He⁺ in an anisotropic trap, m = 2: a moment bootstrap for the energy, and which identities to add

An electron moves at distance r from a charge 2 fixed at the origin, and at distance ρ from the z axis. A harmonic trap centred on the origin has frequency 0.2 along z and 0.8 across. E is the lowest level with angular momentum 2 about the z axis. In atomic units
  H = −∇²/2 + V, with V = −2/r + 8ρ²/25 + z²/50.
A large variational calculation gives E ≈ 1.45738 (computed). The task is to prove a lower bound without a basis set.

The configurations are 0 ≤ ρ ≤ r, and V = −2/r + r²/50 + 3ρ²/10. The lowest state is unique and has no nodes beyond those that its symmetry forces, so it is χ times a function of r and ρ, where χ = (x + iy)². As ∇²χ = 0, ∇²(χf) = χΔf, where Δf = ∇²f + 2∇χ·∇f/χ. Then
  |∇r|² = 1, |∇ρ|² = 1, ∇r·∇ρ = ρ/r, Δr = 6/r, Δρ = 5/ρ.

Let ψ be the lowest state, ⟨X⟩ the mean of X with weight |ψ|², and g = ∇ ln(ψ/χ). For any function f, ⟨f(H − E)⟩ = 0, which after integrating by parts reads
  ⟨f|g|²/2 + f(V − E) − Δf/4⟩ = 0.
For any vector field Y, integrating by parts gives
  ⟨Y·g + div Y/2⟩ = 0,
where div includes the weight |χ|², so that div(h∇v) = ∇h·∇v + hΔv. Here Y and ∇f must stay bounded near the charges, have no jumps, and grow at most like a power, so that no boundary term is left. The bootstrap keeps a few of these identities, forgets that they come from a wave function, and allows any probability distribution of the configuration and of g that satisfies them. The bound is the lowest energy of any allowed distribution. An identity that this distribution already satisfies can't improve it alone. One that it violates may not either, if other distributions tie with it. To prove a bound, add the identities with multipliers, so that f and Y become sums, and κ multiplies the virial theorem, ⟨|g|²/2 − V′/2⟩ = 0, where V′ is the derivative of V with respect to a dilation, which multiplies each term by its degree in length. Completing the square in g gives
  ⟨f(V − E) − κV′/2 − Δf/4 + div Y/2 − |Y|²/(2(f + κ))⟩ ≤ 0, provided that f ≥ 0 and f + κ ≥ 0.
So if the function in these brackets is nowhere negative with E₀ in place of E, then (E − E₀)⟨f⟩ ≥ 0, and E ≥ E₀. “Proved” means that this was verified rigorously for all configurations by Bernstein subdivision. Proved bounds are rounded down, and the gaps and their percentages come from the bounds and E as printed. Limits are for ε → 0⁺, and a vanishing probability can still add to a mean that is large there. The distributions are rounded, so they meet even the kept identities only to within about 3% of their terms.

Each round scans a list of 17 simple identities for single additions, taking each f with its matching Y. It also looks for groups, by adding all the identities up to some degree and, if they gain, dropping the least useful in turn. It sets aside additions that gain too little, are numerically doubtful, or would bring more than 6 new identities or 17 in all. Of the rest it keeps the one with the largest estimate of ln(old gap/new gap)/(n + 1), even if another has a better bound. Here n is the number of identities added, and the gap is to the computed E. Any other additions shown are picked afterwards, and only if their bounds are worse and don't nearly tie. The tests on the distributions also come afterwards, and play no part in the choice.

Start with (1) and (2):
  (1) f = 1: ⟨|g|²⟩/2 − 2⟨1/r⟩ + ⟨r²⟩/50 + 3⟨ρ²⟩/10 − E = 0.
  (2) Y = ∇r: ⟨∇r·g⟩ + 3⟨1/r⟩ = 0.
With f = 1 and Y = ∇r, E ≥ 0.01 is proved, which leaves a gap of 1.4 to the computed E.
The allowed distribution with the lowest energy is about this one (computed), which no wave function has:
  probability 1 at r = 2.96, ρ = 0 (along the axis), with g = −∇r

Round 1. Some of the candidate identities, tested on this distribution with E = 0.01:
  (3) The virial theorem, from ⟨[H, G]⟩ = 0 for the generator G of dilations: ⟨|g|²⟩/2 − ⟨1/r⟩ − ⟨r²⟩/50 − 3⟨ρ²⟩/10 = 0.
    Here the left side is 0.500 − 0.338 − 0.175 + 0 ≈ −0.013.
  (4) f = r: ⟨r|g|²⟩/2 − 3⟨1/r⟩/2 − 2 + ⟨r³⟩/50 + 3⟨rρ²⟩/10 − E⟨r⟩ = 0.
    Here the left side is 1.48 − 0.51 − 2.00 + 0.52 + 0 − 0.03 ≈ −0.54.
  (5) Y = r∇r: ⟨r∇r·g⟩ + 7/2 = 0.
    Here the left side is −2.96 + 3.50 ≈ 0.54.
  (6) Y = ρ∇ρ: ⟨ρ∇ρ·g⟩ + 3 = 0.
    Here the left side is 0 + 3.00 ≈ 3.00.
Adding identities to those kept so far would give (computed):
  (3): no gain (meaning under about 1% of what is left to gain)
  (4) and (5): E ≥ 0.07
  (6): E ≥ 1.30
Keep (6). With f = 1 and Y = 0.7∇r + 0.6ρ∇ρ, E ≥ 1.303 is proved, which leaves a gap of 0.15.
The allowed distribution with the lowest energy is about this one (computed), which no wave function has:
  probability 1 at r = 1.72, ρ = 1.72 (perpendicular to the axis), with g = −0.7∇r − 1.03∇ρ

Round 2. Some of the candidate identities, tested on this distribution with E = 1.303:
  (7) f = ρ²: ⟨ρ²|g|²⟩/2 − 3 − 2⟨ρ²/r⟩ + ⟨r²ρ²⟩/50 + 3⟨ρ⁴⟩/10 − E⟨ρ²⟩ = 0.
    Here the left side is 4.43 − 3.00 − 3.44 + 0.18 + 2.63 − 3.85 ≈ −3.05.
  (8) Y = ρ²∇r: ⟨ρ²∇r·g⟩ + 4⟨ρ²/r⟩ = 0.
    Here the left side is −5.12 + 6.88 ≈ 1.76.
  (9) f = rρ²: ⟨rρ²|g|²⟩/2 − 3⟨r⟩ − 5⟨ρ²/r⟩/2 − 2⟨ρ²⟩ + ⟨r³ρ²⟩/50 + 3⟨rρ⁴⟩/10 − E⟨rρ²⟩ = 0.
    Here the left side is 7.61 − 5.16 − 4.30 − 5.92 + 0.30 + 4.52 − 6.63 ≈ −9.58.
  (10) Y = rρ²∇r: ⟨rρ²∇r·g⟩ + 9⟨ρ²⟩/2 = 0.
    Here the left side is −8.8 + 13.3 ≈ 4.5.
  (5) as above.
    Here the left side is −2.98 + 3.50 ≈ 0.52.
  (3) as above.
    Here the left side is 1.50 − 0.58 − 0.06 − 0.89 ≈ −0.03.
  (4) as above.
    Here the left side is 2.57 − 0.87 − 2.00 + 0.10 + 1.53 − 2.24 ≈ −0.91.
Adding identities to those kept so far would give (computed):
  (7) and (8): E ≥ 1.408
  (9) and (10): E ≥ 1.417
  (5): E ≥ 1.384
  (3): no gain
  (4) and (5): E ≥ 1.384
Keep (9) and (10). Leaving one of them out would give, for example (computed):
  (9) alone: no gain
With f = 1 + 0.0188rρ² and Y = (0.765 + 0.07rρ²)∇r + 0.536ρ∇ρ, E ≥ 1.417 is proved, which leaves a gap of 0.040.
The allowed distribution with the lowest energy is about this one (computed), which no wave function has:
  probability 0.681 at r = 1.47, ρ = 1.47 (perpendicular to the axis), with g = −0.932∇r − 0.744∇ρ
  probability 0.21 at r = 2.45, ρ = 2.45 (perpendicular to the axis), with g = −1.41∇r − 1.03∇ρ
  probability 0.089 at r = 2.5, ρ = 0 (along the axis), with g = −0.765∇r
  probability 0.02 at r = 5.9, ρ = 2.5 (at 25° to the axis), with g = −1.98∇r − 0.791∇ρ

Round 3. Some of the candidate identities, tested on this distribution with E = 1.417:
  (4) as above.
    Here the left side is 3.35 − 0.88 − 2.00 + 0.21 + 1.80 − 2.63 ≈ −0.15.
  (5) as above.
    Here the left side is −3.38 + 3.50 ≈ 0.12.
  (3) as above.
    Here the left side is 1.67 − 0.59 − 0.08 − 0.86 ≈ 0.14.
  (11) Y = rρ∇ρ: ⟨rρ∇ρ·g⟩ + 3⟨r⟩ + ⟨ρ²/r⟩/2 = 0.
    Here the left side is −6.02 + 5.57 + 0.77 ≈ 0.32.
Adding identities to those kept so far would give (computed):
  (3), (4), (5) and (11): E ≥ 1.455
  (3): E ≥ 1.422
  (4) and (5): E ≥ 1.422
Keep (3), (4), (5) and (11). Leaving one of them out would give, for example (computed):
  (3), (4) and (5) alone: E ≥ 1.424
  (4), (5) and (11) alone: E ≥ 1.453
With f = 1 + 0.21r + 0.00094rρ², Y = (0.7955 + 0.452r + 0.002rρ²)∇r + (0.2107ρ + 0.19rρ)∇ρ and κ = 0.07, E ≥ 1.4552 is proved, which leaves a gap of 0.0022.
The allowed distribution with the lowest energy is about this one (computed), which no wave function has:
  probability 0.45 at r = 1.4, ρ = 1.4 (perpendicular to the axis), with g = −1.05∇r − 0.488∇ρ
  probability 0.29 at r = 2, ρ = 1.4 (at 44° to the axis), with g = −1.14∇r − 0.554∇ρ
  probability 0.26 at r = 2.8, ρ = 2.5 (at 63° to the axis), with g = −1.25∇r − 1.11∇ρ
  probability 0.017ε at r = ε, ρ = 0 (at the origin, along the axis), with g = −0.743∇r

Round 4. Some of the candidate identities, tested on this distribution with E = 1.4552:
  (12) Y = r²∇r: ⟨r²∇r·g⟩ + 4⟨r⟩ = 0.
    Here the left side is −7.70 + 7.75 ≈ 0.05.
Adding identities to those kept so far would give (computed):
  (12): E ≥ 1.45616
Keep (12). With f = 1 + 0.433r + 0.00002rρ², Y = (0.9425 + 0.606r + 0.046r²)∇r + (0.161ρ + 0.303rρ)∇ρ and κ = 0.14, E ≥ 1.45612 is proved, which leaves a gap of 0.0013.
The allowed distribution with the lowest energy is about this one (computed), which no wave function has:
  probability 0.451 at r = 1.32, ρ = 1.32 (perpendicular to the axis), with g = −1.06∇r − 0.433∇ρ
  probability 0.32 at r = 2.4, ρ = 1.79 (at 48° to the axis), with g = −1.22∇r − 0.73∇ρ
  probability 0.15 at r = 2.7, ρ = 2.7 (perpendicular to the axis), with g = −1.26∇r − 1.14∇ρ
  probability 0.058 at r = 2.42, ρ = 1.92 (at 53° to the axis), with g = −1.22∇r − 0.785∇ρ
  probability 0.021 at r = 1, ρ = 0 (along the axis), with g = −1.01∇r

Round 5. Some of the candidate identities, tested on this distribution with E = 1.45612:
  (13) f = r³: ⟨r³|g|²⟩/2 − 6⟨r⟩ − 2⟨r²⟩ + ⟨r⁵⟩/50 + 3⟨r³ρ²⟩/10 − E⟨r³⟩ = 0.
    Here the left side is 18.6 − 11.6 − 8.2 + 1.1 + 12.2 − 13.5 ≈ −1.4.
  (14) Y = r³∇r: ⟨r³∇r·g⟩ + 9⟨r²⟩/2 = 0.
    Here the left side is −18.0 + 18.4 ≈ 0.4.
  (7) as above.
    Here the left side is 6.13 − 3.00 − 3.03 + 0.33 + 4.02 − 4.54 ≈ −0.09.
  (8) as above.
    Here the left side is −6.00 + 6.06 ≈ 0.06.
  (15) Y = ρ³∇ρ: ⟨ρ³∇ρ·g⟩ + 4⟨ρ²⟩ = 0.
    Here the left side is −12.4 + 12.5 ≈ 0.1.
  (16) f = r²: ⟨r²|g|²⟩/2 − 7/2 − 2⟨r⟩ + ⟨r⁴⟩/50 + 3⟨r²ρ²⟩/10 − E⟨r²⟩ = 0.
    Here the left side is 7.74 − 3.50 − 3.86 + 0.44 + 4.95 − 5.95 ≈ −0.18.
Adding identities to those kept so far would give (computed):
  (13) and (14): E ≥ 1.45641
  (7) and (8): E ≥ 1.45639
  (8): no gain
  (8), (13), (14) and (15): E ≥ 1.45670
  (16): no gain
Keep (8), (13), (14) and (15). Leaving one of them out would give, for example (computed):
  (8), (13) and (15) alone: E ≥ 1.45641
With f = 1 + 0.3043r + 0.0009r³ − 0.000899rρ², Y = (0.85243 + 0.4728r + 0.021r² + 0.021ρ² + 0.0036r³ + 0.0013rρ²)∇r + (0.24536ρ + 0.2156rρ − 0.006ρ³)∇ρ and κ = 0.1, E ≥ 1.45668 is proved, which leaves a gap of 0.00070.
One more round was tried, but did not end in a better proved bound.

With 14 identities, the gap is 0.048% of the first one.